The mixture A₅B₂ in a three-dimensional trap, with Gaussian forces

Five bosons A of mass 1 and two bosons B of mass 6 move in ℝ³, each with p²/2m + ½mx² (ħ = ω = 1). A pair at distance r has V = exp(−r²) for AA, V = 0.5 exp(−r²) for AB and V = −0.5 exp(−r²) for BB. E is the ground-state energy.

Bounds, including those on the pairs' levels, are rounded outwards (lower ones down, upper ones up). The gap and percentages come from the printed numbers.

The total mass is 5 + 12 = 17. Post's identity makes H − 3/2 a sum of pair terms ½wp² + ½kr² + V, with k = mm′/17 and w = (m + m′)²/(17mm′). Bazley's projection certifies their levels.
pair | number | k | w | √(wk) | first order | level ≥
AA | 10 | 1/17 | 4/17 | 0.11765 | 0.1765 + 0.1925 | 0.2764
AB | 10 | 6/17 | 49/102 | 0.41176 | 0.6176 + 0.1568 | 0.7587
BB | 1 | 36/17 | 4/17 | 0.70588 | 1.0588 − 0.3248 | 0.7271
So E ≥ 1.5 + 10 × 0.2764 + 10 × 0.7587 + 0.7271 = 12.5781.

The internal kinetic energy of A₅ and B₂ can be reshared, since any normalized mix of pᵢ − P/N, pⱼ − P′/N′ and two species' relative momentum is conjugate to r, with P and P′ their total momenta. A share s from N bosons of total mass M gives like pairs w = 4s/M, and n unlike pairs √w = Σ√(s(N − 1)²/Mn) + √((M + M′)²/17MM′n). A gives 0.26 (was 5/17) to AA and 0.74 (was 12/17) to AB; B gives 0.19 (was 5/17) to AB and 0.81 (was 12/17) to BB (0.15 s to optimize).
pair | w, rounded down | √(wk) | first order | level ≥
AA | 0.26 × 4/5 ≥ 0.20800 | 0.1106 | 0.1659 + 0.2046 | 0.2682
AB | [√(0.74 × 8/25) + √(0.19 × 1/120) + √(17/600)]² ≥ 0.48265 | 0.4127 | 0.6191 + 0.1565 | 0.7599
BB | 0.81 × 1/3 ≥ 0.27000 | 0.75615 | 1.1342 − 0.3163 | 0.8111
Now E ≥ 1.5 + 10 × 0.2682 + 10 × 0.7599 + 0.8111 = 12.5921.

From above take exp(−½Σar²), with a = 0.017 for AA, 0.3 for AB and 2.4 for BB. A pair has ⟨r²⟩ = (3/2)R and ⟨exp(−r²)⟩ = (1 + R)^(−3/2), where R is its resistance in a network of conductances a. Modes within A have stiffness 5 × 0.017 + 2 × 0.3 = 0.685 and within B have stiffness 5 × 0.3 + 2 × 2.4 = 6.3. Energies are rounded up.
pair | R | (3/4)a(1/m + 1/m′) | (3/4)kR | ⟨V⟩ | all such pairs
AA | 2/0.685 ≈ 2.920 | 0.0255 | 0.1289 | 0.1289 | 2.8330
AB | (4/5)/0.685 + (1/2)/6.3 + 1/3.000 ≈ 1.5806 | 0.2625 | 0.4184 | 0.1207 | 8.0160
BB | 2/6.3 ≈ 0.3175 | 0.6000 | 0.5043 | −0.3306 | 0.7737
With the centre of mass, E ≤ 13.1227.

So 12.5921 ≤ E ≤ 13.1227. The gap 0.5306 is 19% of the trial state's Σ|⟨V⟩| = 2.83, and resharing closed 3% of Post's. Gaussians of the unrounded widths overshoot the reshared levels by totals of 0.4303 for AA, 0.0822 for AB and 0.0005 for BB, leaving 0.0176 for the trial state's extra kinetic energy and rounding. Repulsion wins, as E is above the free 10.5.

Changing only AB gives:
V for AB | A's share to AB | Post | reshared | upper
−0.5 exp(−r²) | 0.85 | 9.438 | 9.554 | 10.423
0.25 exp(−r²) | 0.77 | 11.911 | 11.930 | 12.499
exp(−r²) | 0.68 | 13.701 | 13.723 | 14.278